Bounds from closed walks for the attractive Hubbard model on the ladder with unequal legs at n = 1

Spin-½ electrons move on an infinite one-dimensional lattice with sites A and B in each cell. Each cell's bonds, with the far end's cell offset in brackets, are of three types:
  α (one leg): A–A(1), with t = 1
  β (the other leg): B–B(1), with t = 0.8
  γ (rungs): A–B, with t = 1
Each site has three bonds.

  H = −Σ_bonds t T_ij + Σ_sites U d_i,

with T_ij = Σ_σ (c†_iσ c_jσ + h.c.), n_i = n_i↑ + n_i↓ and d_i = n_i↑ n_i↓. Here U = −8. There is n = 1 electron per site, and e is the ground-state energy per site. What do closed walks prove about e and ⟨d⟩?

Bounds are rounded outwards (lower ones down, upper ones up). Gaps come from the printed bounds, as does the percentage after “at least”, which is rounded down.

The Langer–Mattis bound. The lattice is bipartite, so averaging over particle–hole conjugation makes every ⟨n_iσ⟩ = ½. Then b_iσ = (2n_i,−σ − 1)c_iσ has {b, b†} = 1 and ⟨{c, b†}⟩ = 0, so c and b obey Pauli's principle as two orbitals would. Since d = (c†b + b†c)/4 + n_σ/2, H is quadratic in them apart from U/4 per site, and a level ε of the hopping matrix gives the block [[ε, −1], [−1, 0]] for each spin. Filling the negative levels gives
  e ≥ −2 − avg √(ε² + 4),
where avg is the mean over that matrix's spectrum. The Fermi sea in a staggered potential ±Δ, averaged over its sign, has ⟨d_i⟩ = ¼ + m_i², m_i being its staggered shift of ⟨n_i↑⟩. With |U|m² ≥ 2Δm − Δ²/|U|,
  e ≤ −2 + Δ²/8 − avg √(ε² + Δ²).

At wave number k the levels solve ε² + (3.6 cos k)ε + 0.6 + 1.6 cos 2k = 0. Let w count the walks of j steps to each site, weighted by the product of their t. Then Σw², averaged over the start, is M_2j = avg ε^2j.
  From A, by j:
    1: 1 on A(−1), B, A(1). Σw² = 3.
    2: 3 on A; 1.8 on B(−1), B(1); 1 on A(−2), A(2). Σw² = 17.48.
    3: 5.88 on B; 5.8 on A(−1), A(1); 2.44 on B(−2), B(2); 1 on A(−3), A(3). Σw² = 115.7616.
    4: 17.48 on A; 12.456 on B(−1), B(1); 9.24 on A(−2), A(2); 2.952 on B(−3), B(3); 1 on A(−4), A(4). Σw² = 806.03808.
    5: 39.176 on A(−1), A(1); 37.4096 on B; 21.5664 on B(−2), B(2); 13.192 on A(−3), A(3); 3.3616 on B(−4), B(4); 1 on A(−5), A(5). Σw² ≈ 5771.9.
  From B, by j:
    1: 1 on A; 0.8 on B(−1), B(1). Σw² = 2.28.
    2: 2.28 on B; 1.8 on A(−1), A(1); 0.64 on B(−2), B(2). Σw² = 12.4976.
    3: 5.88 on A; 4.136 on B(−1), B(1); 2.44 on A(−2), A(2); 0.512 on B(−3), B(3). Σw² = 81.21888.
    4: 12.4976 on B; 12.456 on A(−1), A(1); 6.1584 on B(−2), B(2); 2.952 on A(−3), A(3); 0.4096 on B(−4), B(4). Σw² ≈ 560.11.
    5: 37.4096 on A; 27.3808 on B(−1), B(1); 21.5664 on A(−2), A(2); 8.2064 on B(−3), B(3); 3.3616 on A(−4), A(4); 0.32768 on B(−5), B(5). Σw² ≈ 3986.6.
Carried on to j = 6, this gives M_2 = (3 + 2.28)/2 = 2.64, M_4 = (17.48 + 12.4976)/2 = 14.9888, M_6 = (115.7616 + 81.21888)/2 = 98.49024, M_8 ≈ 683.07, M_10 ≈ 4879.2 and M_12 ≈ 35520. Numbers marked ≈ are rounded from exact fractions, which the later steps use.

In x = ε², the square root has negative even derivatives and positive odd ones. So Gauss's quadrature overestimates its mean, and Radau's, with an extra node at x = 0, underestimates it.
  One Gauss node, at M_2: e ≥ −2 − √(2.64 + 4) ≥ −4.5769.
  One Radau node, at M_4/M_2 = 4684/825 with weight M_2²/M_4 = 1089/2342, and Δ = 3.7: −2 + 1.71125 − (1253/2342) × 3.7 − (1089/2342)√(4684/825 + 13.69) gives e ≤ −4.3146.
More nodes are zeros of the orthogonal polynomials P_(j+1) = εP_j − a_j P_(j−1), with a_j = 2.64, 2506/825, ≈1.6698, ≈1.9048, ≈2.2994, ≈1.6521. An equation with ≈ has rounded coefficients, and the nodes solve the exact one. Each sum is of weight × square root, and its bound is certified from unrounded values.
  Gauss, to M_6: x² − 7.3473x + 4.4082 ≈ 0 at 0.65909 and 6.68825; 0.67145 × 2.15849 + 0.32855 × 3.26929 ≈ 2.52344, so e ≥ −4.5235.
  Radau, to M_8, Δ = 3.7: x² − 9.2522x + 15.223 ≈ 0 at 2.14058 and 7.11157; 0.38008 × 3.70000 + 0.35578 × 3.97877 + 0.26414 × 4.56087 ≈ 4.02657, so e ≤ −4.3153.
  Gauss, to M_10: x³ − 11.552x² + 32.117x − 10.136 ≈ 0 at 0.36101, 3.79816 and 7.39237; 0.55955 × 2.08830 + 0.22758 × 2.79252 + 0.21287 × 3.37526 ≈ 2.52252, so e ≥ −4.5226.
  Radau, to M_12, Δ = 3.7: x³ − 13.204x² + 47.403x − 35.286 ≈ 0 at 1.00363, 4.66770 and 7.53234; 0.27091 × 3.70000 + 0.35176 × 3.83323 + 0.19382 × 4.28459 + 0.18351 × 4.60677 ≈ 4.02657, so e ≤ −4.3153.
Walks of 16, 24 or 32 steps give −4.5225 ≤ e ≤ −4.3153, in <0.1 s. By Radau's rule the lower formula is at most −4.5224.

Anderson's bound instead spreads one cell of H − μN over equivalent terms of an operator h on the sites A0 B0 A1 B1 A2 B2, numbered from 1, and takes its lowest level over all particle numbers. Sites are named by position, so B1 is site B of cell 1. The best weights, at μ = −3.94, round to
  h = −(T_13 + T_35)/2 − 0.8(T_24 + T_46)/2 − 0.21(T_12 + T_56)/2 − 0.79 T_34 − 1.32(d_1 + d_5)/2 − 6.68 d_3 − 1.38(d_2 + d_6)/2 − 6.62 d_4 + 0.62(n_1 + n_5)/2 + 3.32 n_3 + 0.65(n_2 + n_6)/2 + 3.29 n_4.
With 0, 1, 2, … electrons the lowest levels are about 0.00, 0.04, −0.71, −0.54, −0.91, −0.75, −1.022, −0.79, −0.994, −0.66, −0.87, −0.16, −0.24. The proved minimum gives e ≥ [−1.0223 − 3.94 × 2]/2 ≥ −4.4512.
Below, U varies, and the best bounds' gap is relative to U/2 minus the upper bound.
U | Langer–Mattis | cluster | upper bound | gap
−2 | −1.9766 | −2.0973 | −1.8518 | 15%
−4 | −2.7669 | −2.7860 | −2.5621 | 36%
−8 | −4.5225 | −4.4512 | −4.3153 | 43%
−16 | −8.3055 | −8.2288 | −8.1629 | 40%
−32 | −16.1616 | −16.1132 | −16.0822 | 38%
The cluster is better at U = −8, −16 and −32. At large |U| the two formulas tend to U/2 − 5.28/|U| and U/2 − 2.64/|U|.

At U = −8, a matrix-product state of bond dimension 100 improves the upper bound to −4.3793, so at least 30% of the gap between the two 32-step bounds lies on the upper side. Thus −4.4512 ≤ e ≤ −4.3793. The lower bound comes from the cluster, as worked above. Since e is concave in U with slope ⟨d⟩, the chord to U = −4 gives ⟨d⟩ ≥ (−2.7669 + 4.3793)/4 ≥ 0.403, and that to U = −16 gives ⟨d⟩ ≤ (−4.3793 + 8.2288)/8 ≤ 0.482. Uncertified, the lower formula's slope is 0.456, and the best trial state has 0.461.